Ising triangular-lattice fragment of five spins with a staggered mode

With Pauli matrices X, Y, Z, and no cut-off on the quanta, whose energy is the unit,
H = h + a†a + gV(a + a†), g = 0.2,
h = 0.25(X₁ + X₂ + X₃ + X₄ + X₅) − 0.25(Z₁Z₂ + Z₂Z₃ + Z₂Z₅ + Z₃Z₄ + Z₃Z₅ + Z₄Z₅),
V = Z₁ − Z₂ + Z₃ − Z₄ + Z₅.
Enclose the lowest energy E.

Bounds are rounded outwards (lower ones down, upper ones up). Gaps come from the printed numbers.

h has the lowest level −1.82295. With |A|² = A†A, dropping |a + gV|² leaves h − 0.04V² ≥ −1.905, where
V² = 5 − 2(Z₁Z₂ − Z₁Z₃ + Z₁Z₄ − Z₁Z₅ + Z₂Z₃ − Z₂Z₄ + Z₂Z₅ + Z₃Z₄ − Z₃Z₅ + Z₄Z₅).
The bound ignores the commutators
C = [h, V] = −0.5i(Y₁ − Y₂ + Y₃ − Y₄ + Y₅),
D = [V, C] = −X₁ − X₂ − X₃ − X₄ − X₅,
C†C = 1.25 − 0.5(Y₁Y₂ − Y₁Y₃ + Y₁Y₄ − Y₁Y₅ + Y₂Y₃ − Y₂Y₄ + Y₂Y₅ + Y₃Y₄ − Y₃Y₅ + Y₄Y₅).

Eigenstates have ⟨[H, Va]⟩ = ⟨(C − V)a − gV²⟩ = 0. Adding cg times this and its adjoint turns the square into |a + g(1 − c)V − gcC|², and leaves h − g²[(1 + c²)V² − c(1 − c)D + c²C†C]. Its lowest level, a lower bound on E for any c, is at least −1.896 at c = 0.1, −1.893 at 0.15, −1.892 at 0.2, −1.892 at 0.25 and −1.893 at 0.3 (near the best of eleven values tried, 10 ms in all). For c = 0.2 the operator is
h − 0.0416V² + 0.0064D − 0.0016C†C = −0.21 + 0.2436(X₁ + X₂ + X₃ + X₄ + X₅) + 0.0008(Y₁Y₂ − Y₁Y₃ + Y₁Y₄ − Y₁Y₅ + Y₂Y₃ − Y₂Y₄ + Y₂Y₅ + Y₃Y₄ − Y₃Y₅ + Y₄Y₅) − 0.1668(Z₁Z₂ + Z₂Z₃ + Z₂Z₅ + Z₃Z₄ + Z₄Z₅) − 0.0832(Z₁Z₃ − Z₁Z₄ + Z₁Z₅ + Z₂Z₄) − 0.3332Z₃Z₅.

The adiabatic bound works with the coordinate q = (a + a†)/2 instead. The zero-point energy of an oscillator of frequency κ gives a†a ≥ (1 − κ²)q² − (1 − κ)/2, and what is left can be minimized at each q. The lowest level of h + 0.4qV is concave in q, so it lies above its chords, and its slope is at most 2 in size. At q = 0, ±0.2, …, ±1.2 it is at least −1.823, −1.872, −1.949, −2.041, −2.148, −2.277, −2.436. With κ = 0.65 the worst piece is −1.795 − 0.385q + 0.5775q² − 0.175, at q ≈ 0.333, so E ≥ −2.035. A finer and wider grid gives −2.009 at κ = 0.75, and a coherent state at q = 0.15 gives E ≤ −1.832.

Ritz gives −1.8691 with 1 quantum, −1.87375 with 2 and −1.8743096 with 4. From below, E ≥ x if every 32×32 pivot Fₙ = h + n − x − (n + 1)g²VFₙ₊₁⁻¹V is positive, where a completed square shows Fₙ ≥ n/2 for large n. With that and Ritz at 16 quanta, E is in [−1.8743155, −1.8743154] (70 ms). Relative to the shift from h's level (≈ 0.0514) the gaps are 60% (square), 34% (commutator) and 262% (adiabatic).

uncertified means | h | V² | D | C†C
lowest level at c = 0 | −1.81 | 2.37 | 2.98 | 1.37
at c = 0.2 | −1.81 | 2.34 | 2.92 | 1.36
Ritz state, with ⟨a†a⟩ ≈ 0.044 | −1.80 | 2.18 | 2.75 | 1.48

As g varies, with the lower bounds on the left:
g | square | commutator (c) | adiabatic (κ) | E | coherent state
0.05 | −1.828 | −1.827 (0.2) | −1.848 (0.96) | [−1.826, −1.825] | −1.822
0.1 | −1.842 | −1.839 (0.2) | −1.892 (0.9) | [−1.835, −1.834] | −1.822
0.15 | −1.866 | −1.859 (0.2) | −1.946 (0.85) | [−1.851, −1.850] | −1.823
0.2 | −1.905 | −1.892 (0.2) | −2.009 (0.75) | [−1.875, −1.874] | −1.832
0.3 | −2.080 | −2.053 (0.15) | −2.227 (0.35) | [−1.985, −1.984] | −1.881
0.4 | −3.198 | −3.194 (0.03) | −3.620 (0.05) | [−3.151, −3.150] | −3.132